Searching for the best lower bound from a fixed number of operators: two Ti–H σ bonds of TiH₄ with its Ti–H5 bond stretched to 4.00 Å

TiH₄, tetrahedral at the metal, with its Ti–H5 bond stretched from 1.73 to 4.00 Å. Bond lengths in Å: Ti–H4 1.73. We keep 4 electrons in 4 localized RHF/def2-SVP orbitals, and freeze the other 22. Filled in the mean field: 1 = σ(Ti–H4), 2 = σ(Ti–H5). Empty: 3 = σ*(Ti–H4), 4 = σ*(Ti–H5).

Let a_p and b_p remove an up and a down electron from orbital p, and E_pq = a_p†a_q + b_p†b_q. Then H = Σ h_pq E_pq + ½ Σ (pq|rs) (E_pq E_rs − δ_qr E_ps) is defined by these rounded integrals, with h_pq = h_qp and (pq|rs) = (qp|rs) = (rs|pq). Any others are set to zero. That can drop small repulsion integrals, apart from their mean field, which we add to h. With that and the rounding, this H is only a model of the active space. Energies are in millihartree.
h11 = −1370, h22 = −929, h33 = −972, h44 = −1080, h12 = 6, h13 = 33, h14 = 6, h23 = 14, h24 = −83, h34 = 9
(11|11) = 529, (11|22) = 161, (11|33) = 406, (11|44) = 317, (22|22) = 360, (22|33) = 198, (22|44) = 266, (33|33) = 422, (33|44) = 381, (44|44) = 473
(13|13) = 114, (14|14) = 12, (23|23) = 13, (24|24) = 108, (34|34) = 20
(11|12) = −6, (11|13) = −82, (11|14) = 6, (11|23) = 7, (11|24) = 79, (11|34) = −43, (22|12) = −3, (22|13) = 25, (22|14) = −7, (22|23) = −32, (22|24) = −73, (22|34) = 22, (33|12) = −8, (33|13) = 14, (33|14) = −14, (33|23) = 8, (33|24) = 94, (33|34) = −38, (44|12) = −10, (44|13) = 84, (44|14) = −30, (44|23) = −5, (44|24) = 95, (44|34) = −24
(12|13) = −3, (12|14) = 3, (12|23) = 2, (12|24) = −2, (12|34) = 3, (13|14) = −25, (13|24) = 31, (14|23) = 2, (14|24) = −12, (14|34) = 8, (23|24) = 25, (24|34) = −27

E₀ is the lowest energy of this finite-basis H for 4 electrons with total spin 0. ⟨H⟩ is linear in the moments γ_pq = ⟨E_pq⟩ and Γ(pq|rs) = ⟨E_pq E_rs⟩ − δ_qr γ_ps, the spin-free one- and two-electron reduced density matrices (RDMs). As H is real, we can take the state to be real, with γ_pq = γ_qp and Γ(pq|rs) = Γ(rs|pq) = Γ(qp|sr). Minimizing ⟨H⟩ over all values of the moments that meet a chosen set of necessary conditions is a semidefinite program, and gives a lower bound (the variational 2-RDM method, or bootstrap).

Our operators are the excitations E_pq, the triplet excitations M_pq = √6 b_p†a_q, the singlet pairs S_pq = b_q a_p + b_p a_q, the triplet pairs T_pq = √6 a_q a_p, the hole pairs S† and T†, and c_p = √2 a_p and c†. The square roots only clear fractions. Averaging a state over all directions of its spin leaves γ and Γ unchanged, so we always do so, for trial states too. Then γ and Γ determine the averages of our operators' products. Normal ordering gives
⟨E_pq†E_rs⟩ = δ_pr γ_qs + Γ(qp|rs)
⟨M_pq†M_rs⟩ = 3δ_pr γ_qs − Γ(qp|rs) − 2Γ(qs|rp)
⟨S_pq†S_rs⟩ = Γ(pr|qs) + Γ(ps|qr)
⟨T_pq†T_rs⟩ = Γ(pr|qs) − Γ(ps|qr)

The N-representability conditions that we impose are:
- Sum rules, two for the number of electrons and one for the total spin: Σ γ_pp = 4, Σ_r Γ(pq|rr) = 3γ_pq and Σ_r Γ(pr|rq) = 0.
- Box bounds: 0 ≤ γ_pp ≤ 2, 0 ≤ Γ(pp|qq) ≤ 4, and any other γ is within ±1 and Γ within ±2.
- ⟨A†A⟩ ≥ 0 for each single operator A above.
- The square O†O has ⟨O†O⟩ ≥ 0 for every real combination O of the operators in a chosen basis, so that their moment matrix ⟨A†B⟩ is positive semidefinite. It has a block for each type of operator, and the constant 1 counts as type E. Complete blocks give the P (S, T), Q (S†, T†) and G (E, M) conditions.

This H is small enough to diagonalize, so we do that first. To make a trial state, we take the main kets of the exact lowest state, and optimize and round their amplitudes. This trial state, which we don't normalize, gives an upper bound. In its kets, pq creates the singlet pair a_p†b_q† + a_q†b_p†, and pp creates a_p†b_p†.
ψ = 50|11 22⟩ − 27|11 44⟩ + 20|11 24⟩ − 6|11 34⟩ − 6|22 33⟩ − 3|12 44⟩ + 3|33 44⟩ + 2|11 23⟩ − 2|11 33⟩ − 2|13 24⟩ + 2|13 44⟩ − 2|24 33⟩ + |22 34⟩
Its energy is U ≈ −3152.437, and its correlation energy, counted from its first ket, is 87. The orbitals hold 1.96, 1.41, 0.05 and 0.58 electrons. By the gap we mean U minus the lower bound, and by a gain or loss a rise or fall of the lower bound. We also solve with complete blocks beforehand, and use that bound and E₀ to judge our progress and decide when to stop.

We start with the operators that act only within orbitals {1, 3} or {2, 4}:
Complete blocks: c, c†
Block E: 1, E11, E13, E22, E24, E31, E33, E42, E44
Block M: M11, M13, M22, M24, M31, M33, M42, M44
Block S: all but S12, S14, S23 and S34
Block S†: all but S12†, S14†, S23† and S34†
Block T: T13, T24
Block T†: T13†, T24†
The bound is then −4611.

We may add 13 operators, and want the smallest gap. We first choose them greedily. At each step we look for single operators or small groups that would rule out the current minimizer, and shortlist them, mainly by cheap estimates that use ψ. We try each candidate by solving again, and keep the one that raises the bound most per operator. Those that we show or work through are picked afterwards: the winner, and a sample that favours large gains and violations. Choices are made before rounding, and ties or very near ties are broken arbitrarily. Gains, losses and computed bounds follow from the rounded gaps, so a very small gain or loss shows as zero. Moments, matrix entries, weights and other diagnostics are each rounded from unrounded values, so they can disagree in the last digits, or show as zero when small. Numbers are computed in floating point unless they are called proved. Proved bounds are rounded outwards, and the windows between them come from the printed numbers, as do percentages. By the minimizer we mean the optimal moments, taken near their analytic centre if they aren't unique.

The dual solution is a certificate: it writes ⟨H⟩ as the bound plus nonnegative terms, such as weighted squares. A term's slack is its value in ψ, so the slacks add up to the gap and show where the bound, or ψ, falls short. In a tight certificate, an operator's square can therefore have a large weight only if the operator nearly annihilates ψ. A certificate's split into squares isn't unique, so squares that we quote in different places can come from different splits.

Step 1. The gap is 1459. We try 35 candidates, and show 9.
Terms with most slack, taking at most one from each block: 96(2 + Γ(23|42)) has 195; 80(2 − Γ(11|34)) has 145.
(a) The minimizer has Γ(23|33) = −2 (0.00 in ψ; coefficient 16 in ⟨H⟩, counting every term with this moment), γ33 = 0.06, Γ(22|33) = 0.12, Γ(23|32) = −0.06 and Γ(33|33) = 0.05. For O = M23 − M33,
⟨O†O⟩ = [3γ33 − 2Γ(22|33) − Γ(23|32)] + [3γ33 − 3Γ(33|33)] + 6Γ(23|33) = 0.00 + 0.03 − 12.00 = −11.97, against 0.2 in ψ.
Adding M23 would constrain Γ(23|42), Γ(23|33), Γ(22|34), Γ(23|24) and 6 more, whose box-bound terms have slack 195 + 102 + 100 + 93 + 210 = 700. It gains 693.
(b) For O = S23 + S33,
⟨O†O⟩ = [Γ(22|33) + Γ(23|32)] + 2Γ(33|33) + 4Γ(23|33) = 0.06 + 0.10 − 8.00 = −7.84, against 0.08 in ψ.
Adding S23 would constrain Γ(23|42), Γ(24|34), Γ(23|33), Γ(22|34) and 3 more, whose box-bound terms have slack 195 + 109 + 102 + 100 + 77 = 583. It gains 564.
Gains from other candidates: E23 → 463; E34 → 478; M12 → 148; M23, M34 and M43 → 1000; M43 → 483; S14† → 316; S34† → 322.
We keep M23, which moves an electron from σ*(Ti–H4) to σ(Ti–H5) and flips its spin. To see why M23 and M24 go together, note that M23|11 34⟩ = M24|11 44⟩. These kets have amplitudes −6 and −27 in ψ, so they cancel in M23 − 0.22 M24. Its square averages to 0.036 in ψ, against 0.087 for M23 alone. The new certificate has M23 in the square of M23 − 0.46 M24 + 0.19 M22 + 0.19 M44 + …, with weight 62, and its cross terms with M23 supply −48 of the coefficient −54 of Γ(24|43) in ⟨H⟩.

Step 2. The gap is 766. We try 32 candidates, and show 10.
Terms with most slack: 54(2 − Γ(24|34)) has 109; 50(2 − Γ(13|14)) has 98; 43(2 − Γ(13|41)) has 91.
(a) The minimizer has Γ(11|14) = −2 (0.04 in ψ; coefficient 12 in ⟨H⟩), γ11 = 1.80, γ14 = 0.38, γ44 = 0.72, Γ(11|11) = 1.70, Γ(11|44) = 1.09 and Γ(14|41) = −0.46. For O = M11 − M14,
⟨O†O⟩ = [3γ11 − 3Γ(11|11)] + [3γ44 − 2Γ(11|44) − Γ(14|41)] − 2[3γ14 − 3Γ(11|14)] = 0.30 + 0.44 − 14.28 = −13.54, against 0.1 in ψ.
Adding M14 would constrain Γ(13|14), Γ(13|41), Γ(14|44), Γ(11|14) and 7 more, whose box-bound terms have slack 98 + 91 + 86 + 57 + 177 = 509. It gains 334.
(b) The minimizer has Γ(14|44) = 2 (0.03 in ψ; coefficient −60 in ⟨H⟩), Γ(14|42) = 2 (−0.05 in ψ; coefficient −24 in ⟨H⟩), Γ(12|44) = 2 (0.07 in ψ; coefficient −20 in ⟨H⟩), Γ(22|44) = 0.23, Γ(24|42) = 0.19, Γ(24|44) = −0.30 and Γ(44|44) = 0.47. For O = S14 − 0.8 S24 − 0.7 S44,
⟨O†O⟩ = [Γ(11|44) + Γ(14|41)] + 0.64[Γ(22|44) + Γ(24|42)] + 0.98Γ(44|44) − 1.6[Γ(12|44) + Γ(14|42)] − 2.8Γ(14|44) + 2.24Γ(24|44) = 0.63 + 0.27 + 0.46 − 6.40 − 5.60 − 0.67 = −11.31, against 0.4 in ψ.
Adding S14 would constrain Γ(13|41), Γ(14|44), Γ(11|14), Γ(14|42) and 3 more, whose box-bound terms have slack 91 + 86 + 57 + 52 + 51 = 337. It gains 274.
(c) The minimizer has Γ(23|42) = −0.68 (0.03 in ψ; coefficient 50 in ⟨H⟩), Γ(22|34) = 0.38 (0.01 in ψ; coefficient 44 in ⟨H⟩), Γ(22|33) = 0 and Γ(23|32) = 0. For O = T23 − T24,
⟨O†O⟩ = [Γ(22|33) − Γ(23|32)] + [Γ(22|44) − Γ(24|42)] − 2[Γ(22|34) − Γ(23|42)] = 0.00 + 0.04 − 2.12 = −2.08, against 0.11 in ψ.
Adding T23 gains 7.
Gains from other candidates: E14 → 426; E23 → 32; E43 → 164; M34 → 246; M43 → 303; S23 → 133; T14† → 7.
We keep E14, which moves an electron from σ*(Ti–H5) to σ(Ti–H4). Since E14 puts an electron into the nearly full σ(Ti–H4), it nearly annihilates ψ, and its square averages to only 0.015 there. The new certificate has E14 in the square of E14 − 0.82 E44 − 0.49 E13 + 0.92 + …, with weight 44, and its cross terms with E14 supply −43 of the coefficient −50 of Γ(13|41) in ⟨H⟩.

Step 3. The gap is 340. We try 30 candidates, and show 8.
Slack in each block or other part of the certificate, leaving out any that rounds to zero: box bounds 251, single operators 3, E 31, M 29, S 2, S† 10, c 8, c† 6.
(a) The minimizer has Γ(24|34) = 2 (−0.03 in ψ; coefficient −54 in ⟨H⟩), Γ(22|33) = 0, Γ(23|32) = 0 and Γ(44|44) = 0.44. For O = S23 − 0.9 S44,
⟨O†O⟩ = [Γ(22|33) + Γ(23|32)] + 1.62Γ(44|44) − 3.6Γ(24|34) = 0.00 + 0.71 − 7.20 = −6.49, against 0.71 in ψ.
Adding S23 would constrain Γ(24|34) and Γ(12|13), whose box-bound terms have slack 109 + 12 = 121. It gains 127.
(b) The minimizer has Γ(12|22) = −2 (0.00 in ψ; coefficient −6 in ⟨H⟩), γ22 = 1.18, Γ(11|22) = 2.31, Γ(12|21) = −1.08 and Γ(22|22) = 0.93. For O = M12 − 0.9 M22,
⟨O†O⟩ = [3γ22 − 2Γ(11|22) − Γ(12|21)] + 0.81[3γ22 − 3Γ(22|22)] + 5.4Γ(12|22) = 0.00 + 0.61 − 10.80 = −10.19, against 0.6 in ψ.
Adding M12 would constrain Γ(12|44), Γ(12|13), Γ(12|22) and Γ(12|42), whose box-bound terms have slack 13 + 12 + 12 + 8 = 45. It gains 47.
(c) The minimizer has Γ(13|34) = −2 (−0.02 in ψ; coefficient 0 in ⟨H⟩), Γ(34|44) = −2 (0.07 in ψ; coefficient −48 in ⟨H⟩), γ33 = 0.32, γ34 = −0.48, γ44 = 0.80, Γ(13|31) = −0.09, Γ(13|44) = −0.18 and Γ(34|43) = −0.23. For O = E43 + 0.7 E13 + 0.6 E44,
⟨O†O⟩ = [γ33 + Γ(34|43)] + 0.49[γ33 + Γ(13|31)] + 0.36[γ44 + Γ(44|44)] + 1.4Γ(13|34) + 1.2[γ34 + Γ(34|44)] + 0.84Γ(13|44) = 0.09 + 0.11 + 0.45 − 2.80 − 2.98 − 0.15 = −5.28, against 0.53 in ψ.
Adding E43 would constrain Γ(24|34), Γ(34|44), Γ(11|34) and Γ(13|34), whose box-bound terms have slack 109 + 58 + 30 + 8 = 205. It gains 230.
Gains from other candidates: M21 → 31; M34 → 173; S12 → 19; S23† → 137; S34† → 65.
We keep E43, which moves an electron from σ*(Ti–H4) to σ*(Ti–H5). Since E43 takes an electron from the nearly empty σ*(Ti–H4), it nearly annihilates ψ, and its square averages to only 0.060 there. The new certificate has E43 in the square of E43 + 0.83 E22 − 0.55 E24 − 1.05 + …, with weight 49, and its cross terms with E43 supply all of the coefficient −54 of Γ(24|34) in ⟨H⟩.

In tables, O combines the new operators, and perhaps some already in the basis, so that its square has a negative average at the minimizer.

Step 4. The gap is 110.4. We try 29 candidates, and show 7.
Terms with most slack: the square of E13 − 0.91 E14 + 0.85 E44 − 1.08 + … with weight 48 has 19; the square of M23 − 0.43 M24 + 0.32 M22 − 0.27 M42 + … with weight 27 has 18; 6.7(2 − Γ(12|44)) has 13.
The off-diagonal moments that lower the minimizer's energy most, relative to ψ, are Γ(24|33) = −0.26 (0.00 in ψ; coefficient 188 in ⟨H⟩), Γ(12|44) = 2 (0.07 in ψ; coefficient −20 in ⟨H⟩) and Γ(22|23) = 0.55 (0.05 in ψ; coefficient −64 in ⟨H⟩).
The minimizer has Γ(12|22) = −2 (0.00 in ψ; coefficient −6 in ⟨H⟩), Γ(11|12) = 1.57 (0.03 in ψ; coefficient −12 in ⟨H⟩), γ11 = 1.75, γ12 = 0.36, γ22 = 1.18, Γ(11|11) = 1.54, Γ(11|22) = 2.25, Γ(12|21) = −0.96 and Γ(22|22) = 0.90. For O = E12 + 0.7 E22 − 0.6 E11,
⟨O†O⟩ = [γ22 + Γ(12|21)] + 0.49[γ22 + Γ(22|22)] + 0.36[γ11 + Γ(11|11)] + 1.4Γ(12|22) − 1.2[γ12 + Γ(11|12)] − 0.84Γ(11|22) = 0.22 + 1.02 + 1.18 − 2.80 − 2.32 − 1.89 = −4.59, against 0.32 in ψ.
Adding E12 would constrain Γ(12|44), Γ(12|13), Γ(12|22) and Γ(12|42), whose box-bound terms have slack 13 + 12 + 12 + 8 = 45. It gains 53.3.
Other candidates:
add | O | ⟨O†O⟩ | in ψ | gain
M12 | M12 − 0.9 M22 | −10 | 0.6 | 45.1
M21 | M22 − 0.9 M21 | −11 | 1.8 | 45.7
S23 | S23 − 0.7 S11 | −4.1 | 2.0 | 18.7
S23† | S11† − 0.9 S23† | −6.7 | 0.54 | 35.2
T12 | T13 + 0.7 T24 + 0.6 T12 | −1.3 | 1.5 | 1.5
T23† | T13† + 0.8 T23† | −2.1 | 0.90 | 11.2
We keep E12, which moves an electron from σ(Ti–H5) to σ(Ti–H4).

If a square averages to −v at the minimizer, forcing it up to zero should raise the bound by about kv²/2, where k is its stiffness. A new operator often gains more than that, since it allows other squares too. One extra solve gives the stiffness of every square: 1/k = gᵀ(∇²Φ)⁻¹g, where g is the gradient of that average with respect to the independent moments, and Φ = −μ Σ log det is the interior-point solver's barrier, summed over the blocks and scalar inequalities, at the central path's point with μ = gap/200. These estimates can be a poor guide, so we leave them out at steps where box bounds account for much of the gap.

Step 5. The gap is 57.1. We try 29 candidates, and show 7.
Terms with most slack: the square of E14 − 0.94 E13 − 0.75 E44 + 0.94 + … with weight 50 has 17; the square of M23 + 0.39 M22 − 0.36 M24 + 0.26 M13 + … with weight 28 has 16.
Off the diagonal, the energy is lowered most by Γ(13|14) = 0.57 (0.03 in ψ; coefficient −50 in ⟨H⟩), Γ(11|24) = 0.27 (0.42 in ψ; coefficient 158 in ⟨H⟩), Γ(24|42) = 0.01 (0.19 in ψ; coefficient 108 in ⟨H⟩) and Γ(24|33) = −0.10 (0.00 in ψ; coefficient 188 in ⟨H⟩).
The minimizer has Γ(12|43) = −0.46 (−0.03 in ψ; coefficient 6 in ⟨H⟩). For A = E43, B = E21 and C = E44,
⟨A†A⟩ = γ33 + Γ(34|43) = 0.24
⟨A†B⟩ = Γ(12|43) = −0.46, ⟨B†B⟩ = γ11 + Γ(12|21) = 0.71
⟨A†C⟩ = γ34 + Γ(34|44) = 0.22, ⟨B†C⟩ = Γ(12|44) = 0.33, ⟨C†C⟩ = γ44 + Γ(44|44) = 1.05
So O = A + 0.7B − 0.4C has ⟨O†O⟩ = −0.25, against 0.28 in ψ.
Adding E21 would give the enlarged matrix the lowest eigenvalue −0.35, whose eigenvector's square has stiffness 54, which suggests a gain of 3.3. It gains 6.2.
Other candidates:
add | lowest eigenvector of the enlarged matrix | eigenvalue −v | eigenvector's square in ψ | k | kv²/2 | gain
E41 | 0.6 E13 − 0.4 E41 + 0.4 E44 − 0.3 E43 + … | −0.35 | 0.23 | 220 | 13 | 17.3
M12 | 0.7 M12 − 0.4 M33 + 0.4 M22 − 0.3 M13 + … | −1.7 | 0.19 | 4.4 | 6.4 | 8.2
M43 | 0.7 M43 − 0.4 M22 + 0.4 M33 − 0.3 M23 + … | −1.3 | 0.35 | 15 | 13 | 16.0
S34 | 0.7 S34 − 0.4 S33 − 0.3 S24 − 0.3 S11 + … | −0.69 | 0.22 | 45 | 11 | 14.6
S23† | 0.6 S23† + 0.5 S13† + 0.4 S24† − 0.3 S22† + … | −1.1 | 0.17 | 21 | 13 | 24.7
S34† | 0.7 S11† − 0.5 S34† − 0.3 S22† + 0.3 S24† + … | −0.90 | 0.35 | 31 | 13 | 23.5
We keep S23†, which puts a singlet pair into σ(Ti–H5) and σ*(Ti–H4). The new certificate has S23† in the square of S22† − 0.95 S24† − 0.36 S23† − 0.29 S13† + …, with weight 49, and its cross terms with S23† supply 33 of the coefficient 50 of Γ(23|42) in ⟨H⟩.

Steps 6 to 12, showing only what we keep:
step | gap | add | O | ⟨O†O⟩ | in ψ | gain
6 | 32.4 | S34† | S11† − 0.6 S34† | −0.77 | 0.48 | 18.2
7 | 14.15 | E41 | E43 + 0.6 E14 − 0.4 E44 + 0.2 E41 | −0.045 | 0.11 | 3.63
8 | 10.52 | E34 | E12 + 0.4 E34 − 0.2 E11 + 0.2 E22 | −0.068 | 0.081 | 2.12
9 | 8.40 | E21 | E43 + 0.3 E21 + 0.3 E33 − 0.3 E44 + 0.1 E41 | −0.032 | 0.058 | 1.50
10 | 6.90 | M14 | M14 + 0.9 M44 − 0.3 M42 | −0.25 | 0.059 | 0.84
11 | 6.06 | E32 | E24 + 0.6 E33 + 0.54 E42 − 0.4 E22 + 0.4 E44 + 0.17 E32 | −0.013 | 0.036 | 0.94
12 | 5.12 | S23 | S23 + 0.7 S24 + 0.6 S44 | −0.10 | 0.030 | 0.64

With 12 operators added, the bound is −3156.92 and the gap is 4.48. We stop here, because the gap is already small enough. From now on we allow only 12 operators, instead of 13.

Later choices can make earlier ones redundant, so we next try swaps. We take out each of the added operators in turn, try up to 20 likely others in its place, and list the best of them. For up to seven rounds we make the best swap, unless it gains very little. After the first round, a table may show only the best swap and a random sample of the others.

Swap 1. The gap is 4.48.
Terms with most slack: the square of E13 + 0.5 E24 + 0.48 E44 − 0.42 E43 + … with weight 105 has 1.6; the square of M22 + 0.92 M44 + 0.92 M14 + 0.15 M13 + … with weight 14 has 0.8.
Off the diagonal, the energy is lowered most by Γ(13|44) = −0.104 (−0.080 in ψ; coefficient 168 in ⟨H⟩), Γ(13|13) = −0.248 (−0.219 in ψ; coefficient 114 in ⟨H⟩) and Γ(24|33) = −0.019 (−0.004 in ψ; coefficient 188 in ⟨H⟩).
take out | gap without it | put in | gap then
E12 | 5.97 | M21 | 5.01
E14 | 16.66 | S14† | 8.16
E21 | 5.63 | M34 | 4.97
E32 | 5.58 | S34 | 5.18
E34 | 6.97 | E23 | 5.96
E41 | 7.20 | M41 | 6.27
E43 | 9.83 | M34 | 5.99
M14 | 5.62 | S14† | 5.01
M23 | 4.71 | S34 | 4.38
S23 | 5.12 | M43 | 4.61
S23† | 8.56 | M34 | 7.23
S34† | 8.36 | M32 | 6.47
Without M23, the minimizer has Γ(34|44) = 0.097 (0.074 in ψ; coefficient −48 in ⟨H⟩), Γ(23|44) = −0.020 (−0.06 in ψ; coefficient −10 in ⟨H⟩), Γ(22|44) = 0.20, Γ(24|42) = 0.18, Γ(24|43) = −0.058, Γ(24|44) = −0.255, Γ(33|44) = 0.034, Γ(34|43) = 0.008 and Γ(44|44) = 0.365. For O = S34 − 0.7 S44 − 0.6 S24,
⟨O†O⟩ = [Γ(33|44) + Γ(34|43)] + 0.98Γ(44|44) + 0.36[Γ(22|44) + Γ(24|42)] − 2.8Γ(34|44) − 1.2[Γ(23|44) + Γ(24|43)] + 1.68Γ(24|44) = 0.042 + 0.358 + 0.137 − 0.272 + 0.094 − 0.428 = −0.069, against 0.035 in ψ.
We swap M23 for S34.

Swap 2. The gap is 4.38.
Slack by part: E 2.42, M 1.00, S 0.43, S† 0.53.
take out | gap without it | put in | gap then
E12 | 5.76 | S12† | 4.92
E14 | 16.49 | S14† | 7.45
M14 | 5.24 | S14 | 3.96
S23 | 5.04 | S14 | 4.30
S23† | 8.53 | S14 | 6.52
Without M14, the minimizer has Γ(14|44) = 0.08 (0.03 in ψ; coefficient −60 in ⟨H⟩) and Γ(34|44) = 0.085 (0.074 in ψ; coefficient −48 in ⟨H⟩). For A = S34, B = S24, C = S44 and D = S14,
⟨A†A⟩ = Γ(33|44) + Γ(34|43) = 0.045
⟨A†B⟩ = Γ(23|44) + Γ(24|43) = −0.115, ⟨B†B⟩ = Γ(22|44) + Γ(24|42) = 0.39
⟨A†C⟩ = 2Γ(34|44) = 0.170, ⟨B†C⟩ = 2Γ(24|44) = −0.515, ⟨C†C⟩ = 2Γ(44|44) = 0.73
⟨A†D⟩ = Γ(13|44) + Γ(14|43) = −0.075, ⟨B†D⟩ = Γ(12|44) + Γ(14|42) = 0.04, ⟨C†D⟩ = 2Γ(14|44) = 0.16, ⟨D†D⟩ = Γ(11|44) + Γ(14|41) = 0.56
So O = A − 0.8B − 0.8C + 0.4D has ⟨O†O⟩ = −0.084, against 0.038 in ψ.
We swap M14 for S14.

Swap 3. The gap is 3.96.
take out | gap without it | put in | gap then
E14 | 19.79 | S14† | 7.31
E32 | 4.87 | E23 | 4.47
E34 | 6.69 | E23 | 5.35
E41 | 5.85 | S12 | 4.78
S23 | 4.79 | E23 | 3.68
S34† | 6.36 | M32 | 5.37
Without S23, the minimizer has Γ(11|23) = 0.10 (−0.03 in ψ; coefficient 14 in ⟨H⟩) and Γ(23|44) = −0.12 (−0.06 in ψ; coefficient −10 in ⟨H⟩). For A = E23, B = E44, C = E11 and D = E22,
⟨A†A⟩ = γ33 + Γ(23|32) = 0.034
⟨A†B⟩ = Γ(23|44) = −0.119, ⟨B†B⟩ = γ44 + Γ(44|44) = 0.93
⟨A†C⟩ = Γ(11|23) = 0.105, ⟨B†C⟩ = Γ(11|44) = 1.08, ⟨C†C⟩ = γ11 + Γ(11|11) = 3.90
⟨A†D⟩ = γ23 + Γ(22|23) = 0.052, ⟨B†D⟩ = Γ(22|44) = 0.19, ⟨C†D⟩ = Γ(11|22) = 2.79, ⟨D†D⟩ = γ22 + Γ(22|22) = 2.64
So O = A + 0.6B − 0.5C + 0.5D has ⟨O†O⟩ = −0.12, against 0.056 in ψ.
We swap S23 for E23.

Swap 4. The gap is 3.68.
take out | gap without it | put in | gap then
E12 | 5.76 | T23 | 4.28
E14 | 17.67 | S14† | 6.92
E21 | 4.38 | M14 | 3.93
E23 | 4.79 | S23 | 3.96
E32 | 4.74 | S23 | 4.47
E34 | 5.73 | T23 | 5.02
E41 | 5.48 | S12 | 4.61
E43 | 14.77 | S23 | 7.06
S14 | 5.37 | S14† | 4.46
S34 | 6.36 | S23 | 5.15
S23† | 6.53 | M34 | 5.67
S34† | 5.88 | M32 | 5.19
These swaps would gain very little, if anything, so we stop.

A greedy search favours the blocks that it has already opened. So for each block that lacks more than 4 operators at the start, we also try filling it first, and using the others only once it stops gaining. In both stages we undo any last steps that gain little per operator. These are the operators picked, with the gap after each:
Block E first: E14 → 965; E43 → 415; E32 → 95.0; E21 → 51.1; E41 → 35.3; E23 → 25.83; E34 → 15.50; E12 → 12.70; S34† → 10.74; S23† → 6.56; S34 → 5.37; S14 → 3.68.
Block M first: M23 → 766; M14 → 432; M43 → 141.0; M21 → 57.8; M41 → 50.4; M32 → 45.1; M12 → 36.9; M34 → 30.5; S34† → 15.17; S23† → 9.77; E34 → 8.40; E41 → 7.40.
We also try a beam search, with a tighter shortlist. It extends each basis by only its most promising candidates, and keeps the best four such bases of each size, counting those with equal gaps as one. It ends with the same operators as the greedy search.

We can also work downwards, by completing blocks and then repeatedly dropping the new operators that the certificate needs least, until few enough are left:
blocks completed | new operators | gap with them all | left after pruning | gap
all | 32 | 2.427 | E12, E14, E21, E32, E34, E41, E43, S12, S14, S34, S23†, S34† | 4.15

The best choice that we kept is E12, E14, E21, E23, E32, E34, E41, E43, S14, S34, S23† and S34†, with a gap of 3.68 against the greedy 4.48. It has 9 operators in common with the greedy choice.

Completing every block, which gives all of P, Q and G, would leave a gap of 2.427. Adding the T1 and T2 conditions as well, ⟨O†O + OO†⟩ ≥ 0 for every cubic O, would leave 0.814.

The sum-of-squares certificate for the conditions that we chose, rounded to rational numbers and verified in exact arithmetic, proves E₀ ≥ −3156.12. These are some of its main squares:
weight | operator | slack
187 | E13 + 0.28 E44 + 0.15 E24 − 0.19 + … | 0.90
122 | E22 + 0.8 E44 + 0.2 E34 − 1.85 + … | 0.22
67 | S22† − 0.72 S24† + 0.25 S44† − 0.24 S23† + … | 0.10
36 | M13 − 0.58 M22 − 0.57 M44 − 0.5 M33 + … | 0.46
27 | E24 + 0.94 E44 − 0.59 E43 − 0.81 + … | 0.70
9.4 | M22 + 0.67 M24 − 0.49 M33 − 0.19 M44 + … | 0.29
The sum E22 + E44 counts the electrons in σ(Ti–H5) and σ*(Ti–H5) together, and that number fluctuates much less than its parts: its variance is 0.027 in ψ, against 0.63 for E22 alone.

With the trial state, we have proved −3156.12 ≤ E₀ ≤ −3152.43, a window of 3.69, or 4.2% of ψ's correlation energy. Our earlier diagonalization gave E₀ ≈ −3153.25, so the lower bound is off by 2.87 and the upper by 0.82.